Casimir inequalities for the spin-1 Heisenberg double comb

Each cell n ∈ ℤ has spins aₙ, bₙ and cₙ of length 1 (ħ = 1), and

H = Σₙ [bₙ·bₙ₊₁ − aₙ·bₙ − bₙ·cₙ].

Bound the ground-state energy per cell, e, in exact rationals by adding angular momenta.

Bounds and percentage ranges are rounded outwards (lower ends down, upper ends up). The gap and percentages come from the printed bounds.

Averaged over n, let x = ⟨bₙ·bₙ₊₁⟩ and y = ⟨aₙ·bₙ + bₙ·cₙ⟩/2, so that e = x − 2y. A block here is two groups of spins, with one coupling inside each and one between them. The pairs in a group of total length A add up to [A(A + 1) − Σs(s + 1)]/2, and groups of lengths A ≥ B have a scalar product in [−B(A + 1), AB]. A block's lowest level, averaged over its images under the lattice's symmetries, is a linear inequality on the means, and a linear program combines these.

Single bonds give x ≥ −2 and y ≤ 1, so e ≥ −2 − 2 = −4.

Blocks of three spins:
- b₂·(b₁ + b₃) ≥ −1×(2 + 1), so x ≥ −3/2 (the last optimum had −2).
Then e = x − 2y ≥ −3/2 − 2 = −7/2 = −3.5. An optimal point is x = −3/2, y = 1. Such blocks of four, five or six gain nothing in x and y alone.

All two-group blocks of up to six among seven consecutive spins (ordered a₁, b₁, c₁, a₂, …), with 10 unknowns, stay at −7/2.

From above, take products of blocks in which two groups at full length are coupled to their least total spin. The projection theorem gives the moments, and a bond between blocks has their product. Periods of 1, 2 and 3 cells were searched.
- Single spins, repeated every two cells: point a₁, b₁, c₁ up and a₂, b₂, c₂ down. Then x = −1 and y = 1, so e ≤ −3.
- Pairs: nothing lower was found.
- Up to five spins: nothing lower was found.

Numerically, weighted clusters of 8 spins certify e ≥ −3.304 (0.1 s for the best cluster tried), and a matrix-product state of bond dimension 32 certifies e ≤ −3.194 (1 s). The gap between the rational bounds −7/2 and −3 is 0.500, about 16% of |e| ≈ 3.194. By the numerical bounds, the rational lower bound's own error is 39 to 62% of that gap.

The matrix-product state has x = −1.243 and y = 0.976 (uncertified). Its excess over −7/2, which includes its own error, is the sum of each inequality's slack times its multiplier:

inequality | slack | multiplier | product
x ≥ −3/2 | 0.257 | 1 | 0.257
y ≤ 1 | 0.024 | 2 | 0.048

These products, from the rounded means, add up to 0.305.